Bound states of a waveguide link with two leads

· · A · ↑
B C D E F
· G · H ·
I J · · ·
↓ · · · ·

A to J are unit squares. Each arrow continues its row or column to infinity. With hard walls, bound the eigenvalues λₙ of −∇² below the continuum.

Bounds are rounded outwards (lower ones down, upper ones up). Gaps and binding energies come from the printed numbers.

The leads are 1 wide, so the continuum's edge is π² = 9.869604. Cutting off the leads and separating these pieces, with Neumann conditions on all sides that aren't entirely wall, can only lower any level that lies below the edge:

piece | size | hard on | levels/π²
A | 1×1 | left, right, top | too high: 1 + (1/2)² = 5/4
B | 1×1 | left, bottom, top | too high: (1/2)² + 1 = 5/4
CDEF | 4×1 | right | (1/8)² + 0 = 1/64; (3/8)² + 0 = 9/64; (5/8)² + 0 = 25/64; (7/8)² + 0 = 49/64; too high: (1/8)² + 1 = 65/64
G | 1×1 | left, right | too high: 1 + 0 = 1
H | 1×1 | left, right, bottom | too high: 1 + (1/2)² = 5/4
IJ | 2×1 | left, right | (1/2)² + 0 = 1/4; too high: 1 + 0 = 1

With five values below 1, at most five levels lie there. Hard walls around BCDEF give 26/25, too high to show binding.

Cut each lead off. A hard wall at the cut raises the levels. A Robin wall with the coefficient κ = √(t − ε), where t is that lead's threshold, can only lower any level that lies below the energy ε. With ε at the edge, finite elements (Lehmann–Goerisch from below, Ritz from above) bracket the count:

lead kept, in widths | Robin levels ≥ | hard levels ≤ | count | time
0 | 6.766, 7.560, 7.856, 9.389, 11.27 | 6.998, 8.249, 9.586, 10.43 | 3 to 4 | 0.3 s
1/2 | 6.914, 7.905, 8.417, 9.524, 10.95 | 6.945, 8.047, 8.893, 9.989 | 3 to 4 | 0.3 s
3/2 | 6.929, 7.970, 8.593, 9.597, 10.46 | 6.931, 7.981, 8.644, 9.736, 11.20 | 4 | 0.3 s

Putting ε at each level gives the lower bounds below, and trial tails that decay at the rate κ give the upper ones. Binding is the edge minus the upper bound.

n | κ | lower | upper | binding/edge | gap/binding
1 | 1.714 | 6.92988 | 6.93025 | 29.8% | 0.013%
2 | 1.376 | 7.97537 | 7.97560 | 19.2% | 0.012%
3 | 1.118 | 8.61762 | 8.61802 | 12.7% | 0.032%
4 | 0.4707 | 9.64756 | 9.64793 | 2.25% | 0.17%

So exactly four levels lie below the edge. The maps give the trial probabilities in percent (uncertified), with the sign of ψ, or ± where both signs matter.

n = 1, with 1% in the leads:
 ·  ·  5  ·  ·
 1 19 36 25  5
 ·  4  ·  4  ·
<1 <1  ·  ·  ·

n = 2, with 4% in the leads:
  ·   ·  <1   ·   ·
 +3 +27  ±4 −25 −13
  · +11   ·  −5   ·
 +3  +5   ·   ·   ·

n = 3, with 14% in the leads:
  ·   ·  −1   ·   ·
 <1  −3  −3  +3  +3
  ·  +5   ·  +1   ·
+36 +31   ·   ·   ·

n = 4, with 28% in the leads:
  ·   ·  +6   ·   ·
 −4 −13 +18  ±4 −18
  ·  −6   ·  <1   ·
 +3  <1   ·   ·   ·